Two proposed lower bounds for masses 2, 1 and 4 and charges −1, −1 and 2

In the 3D continuum (ħ = 1), three particles with masses 2, 1 and 4 and charges −1, −1 and 2 have
H = p₁²/4 + p₂²/2 + p₃²/8 + 1/r₁₂ − 2/r₁₃ − 2/r₂₃.
E is the bottom of the spectrum at zero total momentum.
Test these claims.
(a) Give each attracted particle half of p₃²/8, for reduced masses 1.6 and 8/9, and drop the repulsion: E ≥ −1.6·2²/2 − (8/9)·2²/2.
(b) Particle 1 has at least −8/3, and screens particle 2's attraction from 2 to 1, so E ≥ −8/3 − 0.8·1²/2.

Final and intermediate bounds are rounded outwards (lower ones down, upper ones up) unless marked otherwise, with their coefficients rounded in the safe direction. Gaps come from the printed bounds.

1. A trial state. Any state's mean energy bounds E from above. Put r₁₂ = x + y, r₁₃ = x + z, r₂₃ = y + z, with volume r₁₂r₁₃r₂₃ dx dy dz. For the weight exp(−αx − βy − γz), let Π = αβγ. In units of 1/Π³, the overlap (the integral of 1) is 2(α + β + γ)(αβ + αγ + βγ) − 4Π, and the integral of 1/r₁₂ is 2α²β² + (α + β + γ)Π. By parts, ψ = e^(−F) has ⟨p²⟩ = ⟨∇²F⟩/2. Take ψ = exp(−5r₁₃/2 − r₂₃).
ψ² has (α, β, γ) = (5, 2, 7), Π = 70 and overlap 2·14·59 − 4·70 = 1372. 1/r₁₂ gives 2·10² + 980 = 1180, 1/r₁₃ gives 2·35² + 980 = 3430 and 1/r₂₃ gives 2·14² + 980 = 1372.
Then p₁² gives (5/2)·3430 = 8575, p₂² gives 1372 and p₃² gives (5/2)·3430 + 1372 = 9947. The kinetic energy is (1/4)·8575 + (1/2)·1372 + (1/8)·9947 = 32585/8 and the net attraction is −1180 + 2·3430 + 2·1372 = 8424.
Multiplying the exponents by λ gives ⟨H⟩ ≤ 2.9688λ² − 6.1399λ. At λ ≈ 1.034, E ≤ −6.1399²/(4·2.9688) ≤ −3.174.

2. A bound that holds. Since p₃² = (p₁ + p₂)² = 0.4p₁² − 2p₂²/3 + (5/3)(0.6p₁ + p₂)², the kinetic energy is at least that of masses 5/3 and 1.2 around a fixed centre. Without 1/r₁₂ the ground state is exp(−10r₁₃/3 − 2.4r₂₃), at −10/3 − 2.4 = −86/15, and the next level is 1.8 higher. The bare ground state has ⟨r₁₂⟩ = 3/(20/3) + 3/4.8 − (3·(10/3)² + 7·(10/3)·2.4 + 3·2.4²)/(2·(86/15)³) ≤ 0.7922, so by Cauchy–Schwarz 1/r₁₂ is at least 1/0.7922 times its projector. That lifts this one state and leaves the next level where it is.
E ≥ −86/15 + min(1/0.7922, 1.8) ≥ −4.472.

3. The claims.
(a) comes to −4.978 (rounded down), and is sound. The two atoms don't commute, but a sum of operators is at least the sum of their minima.
(b) comes to −3.067 (rounded down), and is false: the trial state lies at least 0.107 below it. By Newton's theorem 1/r₂₃ is the most that a spherical cloud can repel, so this is an upper bound.

Result: −4.472 ≤ E ≤ −3.174. Relative to the trial state's total binding, 3.174, the gaps are 40.9% (Bazley) and 56.8% (claim (a)).